A wire network of seven cells at flux 1/3 per square

· 1 · ·
2 1 3 3
4 5 6 3
· 7 · ·

Equal digits mark the unit squares of one cell, and thin wires follow the cells' outlines. With f = 1/3 flux quanta per square, bound the lowest eigenvalue λ of (−i d/ds − a)², where a is the vector potential along a wire and junctions are Kirchhoff. In a superconductor, λ sets the Little–Parks shift of Tc.

Bounds are rounded outwards (lower ones down, upper ones up). Percentages come from the printed bounds.

From the picture's lower left corner, the junctions are at A(1, 3), B(2, 3), C(0, 2), D(1, 2), E(2, 2), F(1, 1), G(2, 1), H(3, 1). A ring of length P whose flux is δ from an integer costs at least (2πδ/P)². Share out each wire's kinetic energy among rings:

cells enclosed | wires | P | flux | level | share | share×level ≥
1 | AB AD BE DE | 6 | 2/3 | π²/81 | 2/5 | 0.0487
2 | AC AD CD | 4 | 1/3 | π²/36 | 1/5 | 0.0548
4 | CD CF DF | 4 | 1/3 | π²/36 | 1/5 | 0.0548
6 | EG EH GH | 4 | 1/3 | π²/36 | 1/5 | 0.0548
7 | FG FG′ | 4 | 1/3 | π²/36 | 1/5 | 0.0548
1, 3 | AB AD BH DE EH | 12 | 5/3 | π²/324 | 2/5 | 0.0121
3, 6 | BE BH EG GH | 8 | 4/3 | π²/144 | 3/5 | 0.0411

No wire's shares may exceed 1 in all, and each wire collects share×level from every ring through it. The phase θ is for later.

wire | cells beside it | ℓ | θ = 2πf∫x dy | share used | cost per probability
AB | 1 | 3 | −2π/3 | 4/5 | 0.0487 + 0.0121 = 0.0608
AC | 2 | 2 | 0 | 1/5 | 0.0548
AD | 1, 2 | 1 | −2π/3 | 1 | 0.0487 + 0.0548 + 0.0121 = 0.1156
BE | 1, 3 | 1 | −4π/3 | 1 | 0.0487 + 0.0411 = 0.0898
BH | 3 | 5 | −16π/3 | 1 | 0.0121 + 0.0411 = 0.0532
CD | 2, 4 | 1 | 0 | 2/5 | 0.0548 + 0.0548 = 0.1096
CF | 4 | 2 | 0 | 1/5 | 0.0548
DE | 1, 5 | 1 | 0 | 4/5 | 0.0487 + 0.0121 = 0.0608
DF | 4, 5 | 1 | −2π/3 | 1/5 | 0.0548
EG | 5, 6 | 1 | −4π/3 | 4/5 | 0.0548 + 0.0411 = 0.0959
EH | 3, 6 | 2 | −2π | 3/5 | 0.0548 + 0.0121 = 0.0669
FG | 5, 7 | 1 | 0 | 1/5 | 0.0548
FG′ | 7 | 3 | 2π/3 | 1/5 | 0.0548
GH | 6 | 1 | 0 | 4/5 | 0.0548 + 0.0411 = 0.0959

The cheapest wire bounds the whole, so λ ≥ 0.0532, set by BH. From above, London's trial state has constant modulus. If its phase winds (1, 0, 1, 0, 1, 0, 0) times around the cells, its loop currents 2πj obey Kirchhoff's equations, with lengths as resistances and winding − flux as the source:

6j₁ − j₂ − j₃ − j₅ = 1 − 2/3
−j₁ + 4j₂ − j₄ = −1/3
−j₁ + 8j₃ − 2j₆ = 1 − 1
−j₂ + 4j₄ − j₅ = −1/3
−j₁ − j₄ + 4j₅ − j₆ − j₇ = 1 − 1/3
−2j₃ − j₅ + 4j₆ = −1/3
−j₅ + 4j₇ = −1/3

Thus j ≈ (0.06414, −0.08463, −0.00460, −0.06931, 0.14072, −0.05045, −0.04815), and Σj×(right side) ≈ 0.1994. Times 4π², over the total length 25, this gives λ ≤ 0.3149. The windings (1, 0, 1, 1, 0, 0, 0) give the next-lowest value, 0.3497.

Solving on each wire gives an exact count. The levels below k² number Σ⌊kℓ/π⌋ plus the negative pivots of the Hermitian matrix with diagonal Σ cot kℓ and off-diagonals −Σexp(iθ)/sin kℓ.

Here every kℓ is below π, so only the pivots count.

k | pivots, A to H | count
0.3797 | 4.02, 2.33, 4.02, 6.60, 4.32, 5.22, 5.56, 0.0029 | 0
0.3798 | 4.02, 2.32, 4.02, 6.60, 4.32, 5.22, 5.55, −0.0017 | 1

The count gives 0.144172 ≤ λ ≤ 0.144249. The rings reach 37% of that upper bound, and London's exceeds it by 118%.

The three methods at this and other fields:

flux f | rings' bound, best shares | λ | London's bound | windings
1/12 | 0.0491 | 0.0697 to 0.0698 | 0.0739 | (0, 0, 0, 0, 0, 0, 0)
1/6 | 0.0988 | 0.160 to 0.161 | 0.184 | (0, 0, 1, 0, 0, 0, 0)
1/4 | 0.0649 | 0.140 to 0.141 | 0.242 | (1, 0, 1, 0, 0, 0, 0)
1/3 | 0.0548 | 0.144172 to 0.144249 | 0.315 | (1, 0, 1, 0, 1, 0, 0)
5/12 | 0.0660 | 0.164 to 0.165 | 0.389 | (1, 0, 1, 0, 1, 0, 0)
1/2 | 0.111 | 0.169 to 0.170 | 0.395 | (1, 0, 1, 1, 0, 1, 1)